Building Bazley's bound for ¹A₁, ³E and ¹E in He₃⁴⁺ beside a charge −1 (regular tetrahedron, R = 1.25 bohr)

Two electrons move in the continuum around fixed point charges: He(1), He(2), He(3) and X form a regular tetrahedron of edge R, where R = 1.25. In atomic units Ĥ = h₁ + h₂ + 1/r₁₂, with h = −∇²/2 − 2/r_He(1) − 2/r_He(2) − 2/r_He(3) + 1/r_X. Energies omit the Coulomb energy among the centres, −3·2/1.25 + 3·4/1.25 = 4.8. The point group is C3v, with He(1) at (0.36, 0.63, −0.15), He(2) at (0.36, −0.63, −0.15), He(3) at (−0.72, 0, −0.15) and X at (0, 0, 0.87). In each of the sectors ¹A₁ (totally symmetric), ³E (transforming like x) and ¹E, the levels are E₀ ≤ E₁ ≤ …, with each multiplet counted once. Which configurations carry the lower bound on E₀?

Bounds are rounded outwards (lower ones down, upper ones up). Gaps and percentages come from the printed numbers.

The states of h below −1.07 are counted by the eigenvalues above 1 of its Birman–Schwinger kernel. Expanding that in 1540 Sturmians, with a bound on the rest, shows that eigenvalue number 14 is at most 0.951, so there are only 13: 5×a₁ + 4×e. Gaussian orbitals |i⟩ approximate those, and 3×a₁ + 3×e more, marked °, allow for correlation. Bounds on their residuals prove h ≥ Σ eᵢ|i⟩⟨i| − 1.07(1 − P), where P projects on all 22. These are the main ones used below, with their radius about the centre of |charge|, their mean inverse distance from each kind of centre (which shows where they sit) and their e:

orbital | √⟨r²⟩ | ⟨1/r_He(1)⟩ | ⟨1/r_X⟩ | e
1a₁ | 0.882 | 1.34 | 0.83 | −5.116
1e | 1.13 | 1.25 | 0.73 | −3.547
2a₁ | 1.64 | 0.74 | 0.65 | −2.238
3a₁ | 2.10 | 0.61 | 0.54 | −1.877
2e | 2.0 | 0.65 | 0.50 | −1.637
3e | 2.6 | 0.51 | 0.41 | −1.396
4e | 2.5 | 0.50 | 0.50 | −1.311
6a₁° | 2.0 | 0.82 | 0.60 | −0.860
5e° | 1.9 | 0.99 | 0.60 | −0.624
7e° | 2.0 | 0.98 | 0.61 | −0.307

Without repulsion a configuration has its bare energy, the sum of its e. A state with an electron outside P is only known to lie above −5.116 − 1.07 = −6.186, a ceiling on every bound from these orbitals. Bazley's projection restores part of the repulsion: by Cauchy–Schwarz, 1/r₁₂ is at least the operator that is (Q r₁₂ Q)⁻¹ on a set Q of configurations and 0 elsewhere, so that replacement lowers every level. A bound is set either by an eigenvalue of the matrix inside Q or by something left outside. Q starts from the lowest configuration. Each later step adds the lowest one outside if that holds the bound down, and otherwise the one that gains most at that step. The first few give a certificate: with their bare energies D on a diagonal and a rounded matrix M ≥ Q r₁₂ Q, completing squares in D + M⁻¹ − x leaves as many negative ones as there are eigenvalues below x. That is done with the exact M⁻¹ and shown rounded, without terms under 0.0005, and rounding M and x can leave it a little below the table's row for the same configurations. The conclusions use each table's last row, and not these short certificates.

¹A₁ has 8·9/2 (a₁⊗a₁) + 7·8/2 (e⊗e) = 64 configurations. From above, 256 correlated Gaussians give −9.1544, which leaves 1.0776 to recover from bare (1a₁)².

added to Q | its bare energy | bound set by | E₀ ≥ | recovered
(1a₁)² | −5.116 − 5.116 = −10.232 | Q's matrix | −9.334 | 83.3%
(1e)² | −3.547 − 3.547 = −7.094 | Q's matrix | −9.287 | 87.7%
1a₁ 3a₁ | −5.116 − 1.877 = −6.993 | Q's matrix | −9.268 | 89.5%
1a₁ 6a₁° | −5.116 − 0.860 = −5.976 | Q's matrix | −9.247 | 91.4%
1e 7e° | −3.547 − 0.307 = −3.854 | Q's matrix | −9.241 | 92.0%
1e 3e | −3.547 − 1.396 = −4.943 | Q's matrix | −9.236 | 92.4%
1e 4e | −3.547 − 1.311 = −4.858 | Q's matrix | −9.233 | 92.7%
all 64 |  | Q's matrix | −9.201 | 95.7%

For the first three, with x = −9.269:

rows of M | rows of M⁻¹, to four decimals | diagonal of D + M⁻¹ − x
1.113  −0.311  −0.263 | 0.9837  0.2182  0.1025 | 0.0207
−0.311  1.305  0.206 | 0.2182  0.8268  −0.0542 | 3.0018
−0.263  0.206  2.085 | 0.1025  −0.0542  0.4979 | 2.7739

The quadratic form is about 3.002(v₂ + 0.073v₁ − 0.018v₃)² + 2.773(v₃ + 0.038v₁)² + 0.0007v₁². Outside Q nothing is below 1a₁ 2a₁ at −7.354, so E₀ ≥ −9.269, against the table's −9.268.

³E has 8·7 (a₁⊗e) + 7·6/2 (e⊗e) = 77 configurations. From above, 256 correlated Gaussians give −7.9277, which leaves 0.7353 to recover from bare 1a₁ 1e.

added to Q | its bare energy | bound set by | E₀ ≥ | recovered
1a₁ 1e | −5.116 − 3.547 = −8.663 | Q's matrix | −8.001 | 90.0%
1e 3a₁ | −3.547 − 1.877 = −5.424 | Q's matrix | −7.989 | 91.7%
1e 6a₁° | −3.547 − 0.860 = −4.407 | Q's matrix | −7.979 | 93.0%
1a₁ 7e° | −5.116 − 0.307 = −5.423 | Q's matrix | −7.975 | 93.6%
1a₁ 3e | −5.116 − 1.396 = −6.512 | Q's matrix | −7.970 | 94.2%
1e 2e | −3.547 − 1.637 = −5.184 | Q's matrix | −7.967 | 94.7%
1e 5e° | −3.547 − 0.624 = −4.171 | Q's matrix | −7.962 | 95.3%
all 77 |  | Q's matrix | −7.941 | 98.2%

For the first three, with x = −7.98:

rows of M | rows of M⁻¹, to four decimals | diagonal of D + M⁻¹ − x
1.510  −0.263  −0.166 | 0.6883  0.0986  0.0805 | 0.0053
−0.263  2.271  −0.533 | 0.0986  0.4827  0.1320 | 3.0387
−0.166  −0.533  2.073 | 0.0805  0.1320  0.5228 | 4.0958

The quadratic form is about 4.096(v₃ + 0.020v₁ + 0.032v₂)² + 3.034(v₂ + 0.032v₁)² + 0.0007v₁². Outside Q nothing is below 1a₁ 2e at −6.753, so E₀ ≥ −7.98, against the table's −7.979.

¹E has 8·7 (a₁⊗e) + 7·8/2 (e⊗e) = 84 configurations. From above, 256 correlated Gaussians give −7.5383, which leaves 1.1247 to recover from bare 1a₁ 1e.

added to Q | its bare energy | bound set by | E₀ ≥ | recovered
1a₁ 1e | −5.116 − 3.547 = −8.663 | Q's matrix | −7.728 | 83.1%
1a₁ 7e° | −5.116 − 0.307 = −5.423 | Q's matrix | −7.712 | 84.6%
1a₁ 3e | −5.116 − 1.396 = −6.512 | Q's matrix | −7.695 | 86.1%
(1e)² | −3.547 − 3.547 = −7.094 | Q's matrix | −7.682 | 87.2%
1e 2e | −3.547 − 1.637 = −5.184 | Q's matrix | −7.669 | 88.4%
1e 5e° | −3.547 − 0.624 = −4.171 | Q's matrix | −7.655 | 89.6%
1a₁ 4e | −5.116 − 1.311 = −6.427 | Q's matrix | −7.646 | 90.4%
all 84 |  | Q's matrix | −7.602 | 94.3%

For the first three, with x = −7.696:

rows of M | rows of M⁻¹, to four decimals | diagonal of D + M⁻¹ − x
1.070  −0.201  −0.217 | 0.9798  0.1281  0.1045 | 0.0128
−0.201  1.856  −0.390 | 0.1281  0.5737  0.1001 | 2.8467
−0.217  −0.390  2.512 | 0.1045  0.1001  0.4227 | 1.6067

The quadratic form is about 2.847(v₂ + 0.045v₁ + 0.035v₃)² + 1.603(v₃ + 0.062v₁)² + 0.0008v₁². Outside Q nothing is below (1e)² at −7.094, so E₀ ≥ −7.696, against the table's −7.695.

Taking out of the full Q every configuration with an orbital of one symmetry lowers the bounds by:

orbitals | ¹A₁ | ³E | ¹E
a₁ | 1.031 (to bare (1a₁)²) | 0.722 (to bare 1a₁ 1e) | 1.061 (to bare 1a₁ 1e)
e | 0.066 | 0.722 (to bare 1a₁ 1e) | 1.061 (to bare 1a₁ 1e)

The full bounds took 14 s. In the vector that attains each (uncertified), the slack comes from the projected repulsion and from replacing h by e. Those two parts reach from the unrounded bound up to that vector's own true energy, and so need not add up to the gap to the Gaussians' upper bound. That gap is also given relative to the ionization energy (the ion's ground energy, from a separate trial function, less this level's upper bound: −5.115 + 9.154 = 4.039 for ¹A₁, −5.115 + 7.927 = 2.812 for ³E, −5.115 + 7.538 = 2.423 for ¹E).

sector | leading weights | true − projected repulsion | ⟨h₁ + h₂⟩ − bare | gap
¹A₁ | (1a₁)² 0.985, (1e)² 0.0083, 1a₁ 3a₁ 0.0038 | 1.0289 − 0.9797 = 0.0492 | 0.0034 | 0.0466 (1.2%)
³E | 1a₁ 1e 0.995, 1e 3a₁ 0.0011, 1a₁ 3e 0.00096 | 0.7167 − 0.7066 = 0.0101 | 0.0038 | 0.0133 (0.47%)
¹E | 1a₁ 1e 0.962, (1e)² 0.019, 1a₁ 3e 0.0065 | 1.0473 − 0.9795 = 0.0678 | 0.0091 | 0.0637 (2.6%)